A Delsarte–Yudin test of an extended cyclic code of length 21 and dimension 5 over GF(3) as a ground state of 1/(r² + 1)² on S⁴¹

N = 243 classical particles lie on the unit sphere in ℝ⁴², and r is the chord between two. The energy E sums 1/(r² + 1)² over all 29403 pairs, and E₀ is its minimum. The candidate is the sequences of length 20 over GF(3) that obey the linear recurrence with characteristic polynomial z⁵ + z⁴ + z³ + z² + 2, each followed by its sum, with each symbol replaced by a vertex of an equilateral triangle centred at 0 and the whole vector normalized.

Bounds are rounded outwards (lower ones down, upper ones up). Unlike other decimals, differences from a bound (also as percentages) use its printed value.

Words that differ in w places have the inner product 1 − (1/14)w. The code is linear, and listing it gives each word's partners as 100 at w = 12, 120 at w = 15, 20 at w = 18, 2 at w = 21.

With t = x·y = 1 − r²/2, a pair has f(t) = 1/(3 − 2t)². The zonal polynomials of S⁴¹ are P₁ = t, P₂ = (42t² − 1)/41, P₃ = (44t³ − 3t)/41, P₄ = (2024t⁴ − 264t² + 3)/1763, … Decimals are calculated from unrounded values, and then rounded.
t | partners n | f | P₂ | P₃ | P₄
−1/2 | 2 | 1/16 | 19/82 | −4/41 | 127/3526
−2/7 | 20 | 49/625 | 17/287 | −58/14063 | −0.0028720
−1/14 | 120 | 49/484 | −11/574 | 68/14063 | 8191/8465926
1/7 | 100 | 49/361 | −1/287 | −103/14063 | −3709/4232963
So E/N = ½ Σ n f = 13.70758. The candidate's structure factors S_k = 1 + Σ n P_k are S₁ = 0, S₂ = 0, S₃ = 8019/14063, S₄ = 1.0431, so it's a 2-design. Any configuration's S_k are sums of squares, and for h = Σ c_k P_k,
2E/N = 243c₀ − h(1) + Σ n (f − h) + Σ_(k≥1) c_k S_k.
A bound needs h ≤ f and c₁, c₂, … ≥ 0.

Interpolating f at its own −1/2, −1/2, −2/7, −2/7, −1/14, −1/14, 1/7, 1/7 gives Newton coefficients 1/16, 1/16, 273/5000, 2597/62500, 0.03437937, 0.02692872, 0.0241516, 0.02097126, and h = 0.1148273 + 0.1577982 P₁ + 0.1597816 P₂ + 0.1405133 P₃ + 0.1108799 P₄ + 0.07618745 P₅ + 0.04103749 P₆ + 0.01333137 P₇. It proves E₀/N ≥ 13.5443, and misses the candidate by (c₃S₃ + c₄S₄ + c₅S₅ + c₆S₆ + c₇S₇)/2 ≈ 0.163.

In an ideal 3-design, the 242 partners would have Σt = −1, Σt² = 67/14, Σt³ = −1. Gauss quadrature puts them at the roots of 2800t² + 574t − 53, that is at −0.2741, 0.0691, with weights 51.62, 190.38. Let h touch f nearby. The divided differences of f at −2/7, −2/7, 1/10, 1/10 are
order 0: 49/625, 49/625, 25/196, 25/196
order 1: 1372/15625, 223/1750, 125/686
order 2: 321/3125, 174/1225
order 3: 446/4375
Newton's products expand as
t + 2/7 = 2/7 + P₁
(t + 2/7)² = 31/294 + (4/7) P₁ + (41/42) P₂
(t + 2/7)²(t − 1/10) = 3/980 + (999/10780) P₁ + (451/980) P₂ + (41/44) P₃
So h = 0.1146311 + 0.1559524 P₁ + 0.1471888 P₂ + (9143/96250) P₃. The slack f − h = (2/4375)(t + 2/7)²(t − 1/10)²(422 − 223t)/(3/2 − t)² is nonnegative on [−1, 1). Hence E₀/N ≥ (243c₀ − h(1))/2 ≈ (243 × 0.1146311 − 0.5127645)/2, and
13.6712 ≤ E₀/N ≤ 13.7076.

These bounds differ by 0.0364, which is 19% of the 0.187 saved over random positions. Of the slack, 2.8% comes from t = −1/2, 18.1% from t = −1/14, 4.5% from t = 1/7 and 74.6% from S₃.

Lower degrees give 13.37 (degree 1, contacts at −0.004) and 13.55 (degree 2, contacts at −1, 0.016).